A Landau-level droplet of seven spin-polarized fermions at L = 62 with Gaussian repulsion: bounds from smaller clusters

Seven spin-polarized fermions in the plane are restricted to one Landau level, with orbitals of angular momentum 0, 1, 2, … and total angular momentum L = 62, which leaves 7,190 states. A pair of relative angular momentum m (odd) has the energy V_m = (9/10)^m, as for a Gaussian potential in the lowest level. Bound the least interaction energy E.

Bounds are rounded outwards (lower ones down, upper ones up), the certificate's constant down, and the first term of each S(x) up. Gaps come from the printed numbers.

The energy is Σ V_m n_m, where n_m ≥ 0 is the mean number of pairs with that m, so conditions on the n_m bound it from below. The m of the 21 pairs sum to 7/2 times the part of L that isn't in the centre of mass, so Σ m n_m ≤ 7·62/2 = 217, a mean m ≤ 31/3. The optimum, on the convex hull of V_m, is n₉ = 7 and n₁₁ = 14, with V₉ ≈ 0.3874 and V₁₁ ≈ 0.3138, so E ≥ 7·0.3874 + 14·0.3138 → 7.10.

The guiding-centre structure factor at wave number √x is a mean square. Averaged over directions, that says S(x) = 3.5 exp(x/2) + Σ n_m L_m(x) ≥ 0, with Laguerre's L_m. With the first term rounded up, that optimum has S(0.3) ≈ 4.07 + 7·(−0.418) + 14·(−0.465) ≈ −5.4. Imposing it at 19 points up to x = 5 gives 8.42, at n₁ ≈ 4.13, n₇ ≈ 3.27, n₁₃ ≈ 7.00 and n₁₅ ≈ 6.60 (rounded afterwards). The rounded certificate is V_m ≥ 0.7595 − 0.0299 m + 0.249 L_m(0.3) + 0.00394 L_m(2) for m = 1, 3, …, 61, so E ≥ 21·0.7595 − 0.0299·217 − 0.249·4.07 − 0.00394·9.52 ≥ 8.41. The unrounded certificate, which isn't printed, proves the stronger 8.42.

Clusters give another bound. Let e_k(M) be the least energy of k particles with angular momentum M. Any k of the seven have the same energy per pair as the whole, and a mean internal M ≤ 62(k − 1)/6, so the lower convex hull of e_k over all M ≤ 62 bounds that energy. Only M near the mean are listed, but the hull also takes in the others, bounded by diagonalization or by the hull for k − 1.
k = 3, mean M ≤ 62/3: for M = 16 to 25, e₃ ≥ 1.3897, 1.3093, 1.1914, 1.1914, 1.1313, 1.0214, 1.0214, 0.9774, 0.8757, 0.8757. The hull rests on M = 18 and 21, so E ≥ (21/3)·[(1/9)·1.1914 + (8/9)·1.0214] ≥ 7.28.
k = 4, mean M ≤ 31: for M = 26 to 36, e₄ ≥ 2.5977, 2.5977, 2.5064, 2.4156, 2.3004, 2.3004, 2.2299, 2.1493, 2.0403, 2.0403, 1.986. The hull rests on M = 30 and 34, so E ≥ (21/6)·[(3/4)·2.3004 + (1/4)·2.0403] ≥ 7.82.

From above, the best single configuration, in the orbitals 5, 7, 8, 9, 10, 11, 12, has n₁, n₃, …, n₁₅ ≈ 2.96, 2.16, 1.85, 1.78, 1.69, 1.68, 2.10, 2.32 and, from all its unrounded n_m, E ≤ 9.00. Diagonalization gives 2.06, 2.51, 2.01, 1.92, 1.91, 1.71, 2.03, 2.27 and E ≤ 8.68.
bound | largest matrix | E ≥ | gap/8.68 | time
pairs | 1 | 7.10 | 18% | –
pairs and S(x) | 1 | 8.42 | 3.0% | 30 ms
k = 3 | 52 | 7.28 | 16% | 10 ms
k = 4 | 720 | 7.82 | 9.9% | 0.5 s

For L = 59 to 64, the best of these methods, rerun at each L, put E in [8.73, 8.99], [8.62, 8.87], [8.52, 8.76], [8.42, 8.68], [8.31, 8.53], [8.21, 8.48].